Weighted cluster bounds for the Kondo lattice model on a branched chain with three sites per cell at n = 2/3

Spin-½ electrons move on an infinite one-dimensional lattice with sites A, B and C in each cell. Each site i also has a localized spin ½, labelled i′. Each cell's bonds, with the far end's cell offset in brackets, are of three types:
  α: A–B
  β: A–C
  γ: B–B(1)
Coordination numbers are 2 for A, 3 for B, and 1 for C.

  H = −Σ_bonds t T_ij + Σ_sites J_K S_i·S_i′,

with T_ij = Σ_σ (c†_iσ c_jσ + h.c.), n_i = n_i↑ + n_i↓ and S_i the spin at i. Here t = 1 and J_K = 1.5. There are n = 2/3 electrons per site, or 2 per cell, and e is the ground-state energy per site. How well do clusters of 2 to 5 sites, and stars, bound e from below?

Bounds are rounded outwards (lower ones down, upper ones up), and levels are rounded down unless marked “about”. Unless stated otherwise, gaps and percentages come from the printed numbers.

Single bonds. Sharing each site's terms equally among its bonds writes H − μ Σ n_i, with μ = −1.8, as a sum of two-site operators h.
  α, 1 per cell (1 = A, 2 = B): h = −T_12 + 0.75 S_1·S_1′ + 0.5 S_2·S_2′ + 0.9 n_1 + 0.6 n_2. With N = 0 to 4 electrons the lowest levels are 0, −0.5992, −0.6207, 0.8553 and 3.
  β, 1 per cell (1 = A, 2 = C): h = −T_12 + 0.75 S_1·S_1′ + 1.5 S_2·S_2′ + 0.9 n_1 + 1.8 n_2. The levels are 0, −0.3287, 0.1883, 2.0543 and 5.4.
  γ, 1 per cell (1 = B, 2 = B): h = −T_12 + 0.5(S_1·S_1′ + S_2·S_2′) + 0.6(n_1 + n_2). The levels are 0, 0.475 − 0.25√21 ≥ −0.6707, −0.8610, 1.675 − 0.25√21 ≥ 0.5293 and 2.4.
A cell has ⟨Σ n_i⟩ = 2, so e ≥ [−0.6207 − 0.3287 − 0.861 − 1.8 × 2]/3 ≥ −1.8035.

Stars. Give each site its own terms, with μ = −0.8, and half of each of its bonds. Its neighbours then enter through a single orbital 2, with hopping ½√(Σt²).
  A: Σt² = 2 × 1², so h = −√0.5 T_12 + 1.5 S_1·S_1′ + 0.8 n_1, with lowest levels 0, −0.8881, −0.9947, −0.5569 and 1.6 for N = 0 to 4.
  B: Σt² = 3 × 1², so h = −√0.75 T_12 + 1.5 S_1·S_1′ + 0.8 n_1, with lowest levels 0, −1.0437, −1.2504, −0.6573 and 1.6 for N = 0 to 4.
  C: Σt² = 1², so h = −0.5 T_12 + 1.5 S_1·S_1′ + 0.8 n_1, with lowest levels 0, −0.1625 − 0.0125√1769 ≥ −0.6883, −0.6980, −0.4472 and 1.6 for N = 0 to 4.
So e ≥ [−0.9947 − 1.2504 − 0.6980 − 0.8 × 2]/3 ≥ −1.5144.

Upper bounds come from trial states. Uncorrelated sites, filled at random so as to minimize just the on-site terms, have energy −0.75. A Fermi sea among frozen local spins (hardly any net spin) gives e ≤ −1.1438. Matrix-product states of bond dimension 16, 40 and 100 give e ≤ −1.3025, −1.3245 and −1.3268. A gap is the distance from a lower bound to −1.3268, relative to the energy −0.75 + 1.3268 = 0.5768 gained over the uncorrelated sites.

Anderson's clusters. Averaging a ground state over the lattice's symmetries keeps its energy and gives equivalent terms equal means. So if a cluster operator h has the same total coefficient, for each type of term, as one cell of H − μ Σ n_i, then 3e − 2μ = ⟨h⟩, which is at least the lowest level λ of h over all sectors of particle number and Sᶻ. Each bound has its own best μ, and a cluster's means refer to a mixture of the lowest states of h with the right density. Several clusters (I, II, …) may share h, and then their λ add. In equal sharing, each of them counts once for every symmetric copy that it has per cell. The table gives the lower bound on e when each total is shared equally, and when the shares are optimized. Sites are named by position, so B1 is site B of cell 1.
row | sites | bonds | largest sector | equal weights | optimized | gap | seconds
(a) | A0 B0 C0; A0 B0 B1 | 1α 1β; 1α 1γ | 56 | −1.6416 | −1.5354 | 36% | 0.2
(b) | A0 B0 C0 B1 | 1α 1β 1γ | 346 | −1.5073 | −1.4984 | 30% | 0.2
(c) | A0 B0 C0 A1 B1 | 2α 1β 1γ | 2252 | −1.5052 | −1.4767 | 26% | 3
(d) | B0 A1 B1 C1 B2 | 1α 1β 2γ | 2252 | −1.4483 | −1.3821 | 9.6% | 1

Number the sites as listed, from 1. Row (a) has bonds α 12, β 13 in I and α 12, γ 23 in II. Its optimized weights, at μ = −1.2, round to
  h on I = −0.46 T_12 − T_13 + 1.2 S_1·S_1′ + 1.5 S_3·S_3′ + 1.07 n_1 + 0.08 n_2 + 1.2 n_3.
  h on II = −0.54 T_12 − T_23 + 0.3 S_1·S_1′ + 1.04 S_2·S_2′ + 0.46 S_3·S_3′ + 0.13 n_1 + 0.71 n_2 + 0.41 n_3.
With 0, 1, 2, … electrons the lowest levels are about 0.00, −0.788, −0.827, −0.808, −0.28, 1.71, 4.70 on I; 0.00, −1.04, −1.380, −1.379, −0.99, 0.30, 2.50 on II. The proved minima give e ≥ [−0.8269 − 1.3804 − 1.2 × 2]/3 ≥ −1.5358. A separate certificate, not shown, has less rounded coefficients, and its own minima over all particle numbers give −1.5354.

Row (b) has bonds α 12, β 13, γ 24. Its optimized weights, at μ = −1.37, round to
  h = −T_12 − T_13 − T_24 + 1.5 S_1·S_1′ + 1.16 S_2·S_2′ + 0.34 S_4·S_4′ + 1.5 S_3·S_3′ + 1.37 n_1 + 0.84 n_2 + 0.53 n_4 + 1.37 n_3.
The levels are about 0.00, −1.23, −1.758, −1.755, −1.27, −0.04, 2.07, 4.67, 8.22. The proved minimum gives e ≥ [−1.7576 − 1.37 × 2]/3 = −1.4992. A separate certificate with less rounded coefficients gives −1.4984.

Row (d) has bonds α 23, β 24, γ 13 35. In its certificate, at μ = −0.94, h is the sum over rows of the coefficient times the average of the operators.
operators | equal share | mean at equal shares (uncertified) | optimized coefficient, rounded
S_i·S_i′ on B, total 1.5:
  S_1·S_1′, S_5·S_5′ | 2/3 | −0.28 | 0.2
  S_3·S_3′ | 1/3 | −0.10 | 1.3
n_i on B, total 0.94:
  n_1, n_5 | 2/3 | 0.53 | 0.11
  n_3 | 1/3 | 0.94 | 0.83
The terms that leave no choice add −T_23 − T_24 − (T_13 + T_35)/2 + 1.5 S_2·S_2′ + 1.5 S_4·S_4′ + 0.94 n_2 + 0.94 n_4.
The levels are about 0.00, −1.40, −2.10, −2.266, −2.266, −2.234, −2.12, −1.54, 0.19, 2.47, 5.64. The proved minimum gives e ≥ [−2.2663 − 0.94 × 2]/3 = −1.3821. Equal weights let ⟨n_3⟩ exceed ⟨n_1⟩ by 0.41, and the optimum brings both to about 0.75.

Reweighting (d) gains 0.0662, or 54% of its gap at equal weights. By the unrounded bounds of separate runs, reweighting only n_i gives 22% of that gain and only S_i·S_i′ gives 10%.

The gap 0.0553 of (d) splits among the terms of H by the difference of their uncertified means:
term | coefficient per site | mean in the bound | in the best trial state | part of the gap
T_ij on α bonds | −1/3 | 0.889 | 0.816 | 0.024
T_ij on β bonds | −1/3 | 0.921 | 0.916 | 0.002
T_ij on γ bonds | −1/3 | 1.019 | 0.732 | 0.096
S_i·S_i′ on A | 0.5 | −0.265 | −0.242 | 0.012
S_i·S_i′ on B | 0.5 | −0.220 | −0.335 | −0.058
S_i·S_i′ on C | 0.5 | −0.393 | −0.434 | −0.021

Result: −1.3821 ≤ e ≤ −1.3268, a gap of 9.6%. The lower bound comes from row (d), as worked above. The best mean-field energy found, −1.1438, is too high by 0.1830 to 0.2383.